Pairing of 20 active electrons in levels of a periodic 4×6 tight-binding lattice: quasi-spin bounds

The model keeps seven levels at ε = 0, 1, 2, 3, 4, 5, 6 (in model units), with room for Ω = 1, 2, 2, 6, 2, 6, 2 time-reversed pairs. All 20 electrons are paired (seniority 0). With p_j pairs in level j, and S₊ = Σ S_j₊ creating a pair in any state,
H = 2 p₂ + 4 p₃ + 6 p₄ + 8 p₅ + 10 p₆ + 12 p₇ − G S₊S₋, G = 0.3.
Bound the lowest energy E in this sector.

Bounds are rounded outwards (lower ones down, upper ones up), and the terms that go into them to the safe side. Gaps come from the printed numbers, unless stated otherwise.

The levels are quasi-spins 1/2, 1, 1, 3, 1, 3, 1, with S_j₊S_j₋ = p_j(Ω_j − p_j + 1). The Fermi sea p = (1, 2, 2, 5, 0, 0, 0) gives E ≤ 42 − 0.3·(1·1 + 2·1 + 2·1 + 5·2) = 37.5. The total quasi-spin is ≤ 21/2, so its Casimir gives S₊S₋ ≤ 10·12 = 120 and E ≥ 42 − 0.3·120 = 6. The state φ that attains 120 fills each level to 10/21, and has energy (10/21)·148 − 36 ≤ 34.48.

Schur complement. The state φ draws 10 of 21 places without replacement, so its energy variance is (10·11/20)·[1272/21 − (148/21)²] ≤ 59.964. Orthogonal to φ the quasi-spin is ≤ 19/2, so S₊S₋ ≤ 9·11 and H ≥ 42 − 0.3·99 = 12.3. With φ's energy rounded down, the lower root of (34.476 − E)(12.3 − E) = 59.964 gives E ≥ 9.86.

Cauchy–Schwarz. Here the hole ordering S₊S₋ = S₋S₊ − 1 does better. With weights w = 0.04, 0.09, 0.11, 0.25, 0.11, 0.29, 0.11 of sum 1, S₋S₊ ≤ Σ S_j₋S_j₊/w_j, so H ≥ Σ f_j(p_j) + 0.3 with convex f_j:
f₁ = −(0.3/0.04)(p + 1)(1 − p), increments 7.50
f₂ = 2 p − (0.3/0.09)(p + 1)(2 − p), increments 2.00, 8.67
f₃ = 4 p − (0.3/0.11)(p + 1)(2 − p), increments 4.00, 9.45
f₄ = 6 p − (0.3/0.25)(p + 1)(6 − p), increments 1.20, 3.60, 6.00, 8.40, 10.80, 13.20
f₅ = 8 p − (0.3/0.11)(p + 1)(2 − p), increments 8.00, 13.45
f₆ = 10 p − (0.3/0.29)(p + 1)(6 − p), increments 5.86, 7.93, 10.00, 12.07, 14.14, 16.21
f₇ = 12 p − (0.3/0.11)(p + 1)(2 − p), increments 12.00, 17.45
The 10 smallest increments end at 8.40 (next: 8.67) and give p = (1, 1, 1, 4, 1, 2, 0), so E ≥ 0 − 4.667 − 1.455 + 12 + 2.545 + 7.586 − 5.455 + 0.3 ≥ 10.85.

Two-level pieces. Write H as a sum of six pieces, each with one step of the spectrum and a share of G, so that E is at least the sum of their minima. With q pairs above level k, a piece is tridiagonal in q, for two quasi-spins that Perron–Frobenius makes maximal.
k | piece | quasi-spins | q | lowest ≥
1 | 2 q − 0.003 S₊S₋ | 1/2, 10 | 9 to 10 | 17.672
2 | 2 q − 0.03 S₊S₋ | 3/2, 9 | 7 to 10 | 11.264
3 | 2 q − 0.072 S₊S₋ | 5/2, 8 | 5 to 10 | 4.244
4 | 2 q − 0.096 S₊S₋ | 11/2, 5 | 0 to 10 | −4.715
5 | 2 q − 0.096 S₊S₋ | 13/2, 4 | 0 to 8 | −6.384
6 | 2 q − 0.003 S₊S₋ | 19/2, 1 | 0 to 2 | −0.301
Piece 1 has diagonal (17.673, 19.67) and off-diagonal −0.003·(√110). Shifted by −17.672, its pivots are 0.00100, 1.0 > 0.
Piece 2 has diagonal (11.39, 13.24, 15.21, 17.3) and off-diagonal −0.03·(√264, √360, √270). Shifted by −11.264, its pivots are 0.126, 0.0903, 0.357, 5.4 > 0.
Piece 6 has diagonal (−0.3, 1.697, 3.706) and off-diagonal −0.003·(√200, √198). Shifted by 0.301, its pivots are 0.00100, 0.198, 4.0 > 0.
Summing all six, E ≥ 21.78.

Barta. No off-diagonal element of H is positive, so E is at least the least local energy Hψ/ψ of any ψ > 0. With the amplitude Π x_j^p_j on each placement of the 10 pairs, Hψ/ψ = Σ 2ε_j p_j − G[10 + (Σ p_j/x_j)(Σ (Ω_j − p_j) x_j)]. For x = 1, 0.904, 0.857, 0.618, 0.405, 0.33, 0.288, the five lowest of the 907 fillings p and the highest are
(1, 2, 2, 5, 0, 0, 0): 42 − 0.3·(10 + 13.637·3.984) ≥ 22.70
(1, 2, 2, 3, 2, 0, 0): 46 − 0.3·(10 + 15.339·4.41) ≥ 22.70
(1, 2, 2, 4, 1, 0, 0): 44 − 0.3·(10 + 14.488·4.197) ≥ 22.75
(1, 2, 0, 0, 2, 5, 0): 70 − 0.3·(10 + 23.303·6.328) ≥ 22.76
(1, 1, 0, 0, 2, 6, 0): 78 − 0.3·(10 + 25.227·6.902) ≥ 22.76
(0, 0, 2, 6, 0, 0, 2): 68 − 0.3·(10 + 18.987·5.598) ≥ 33.11
So E ≥ 22.70.

The projected BCS state (S₁₊ + 0.79 S₂₊ + 0.59 S₃₊ + 0.42 S₄₊ + 0.3 S₅₊ + 0.21 S₆₊ + 0.16 S₇₊)¹⁰|0⟩/10! has a squared norm of about 0.00430, the t¹⁰ coefficient of (1 + t) (1 + 0.6241 t)² (1 + 0.3481 t)² (1 + 0.1764 t)⁶ (1 + 0.09 t)² (1 + 0.0441 t)⁶ (1 + 0.0256 t)². It has ⟨p⟩ ≈ 0.892, 1.67, 1.47, 3.45, 0.795, 1.42, 0.300 and, from unrounded values, Σ 2ε_j⟨p_j⟩ ≤ 54.1054 and ⟨S₊S₋⟩ ≥ 94.7531, so E ≤ 54.1054 − 0.3·94.7531 ≤ 25.680. Barta's least and greatest local energies Hψ/ψ for a converged ψ > 0 (907 components, 40 ms) give 25.660 ≤ E ≤ 25.661, with ⟨p⟩ ≈ 0.891, 1.67, 1.47, 3.47, 0.771, 1.43, 0.300. That upper bound is a gain of 11.839 on the sea, of which this projected state misses 0.16%.

The column G = 0.3 gives the gap from each lower bound above to 25.661, as a share of that gain. The other two use their own gains, and retuned, unrounded bounds.
method | G = 0.075 | G = 0.3 | G = 1.2 | time
Casimir | 2054% | 166% | 26% | <1 ms
Schur | 2189% | 133% | 7.2% | <1 ms
Cauchy–Schwarz | 902% | 125% | 70% | 0.1 s
two-level pieces | 293% | 33% | 2.0% | 0.4 s
Barta | 258% | 25% | 1.3% | 60 ms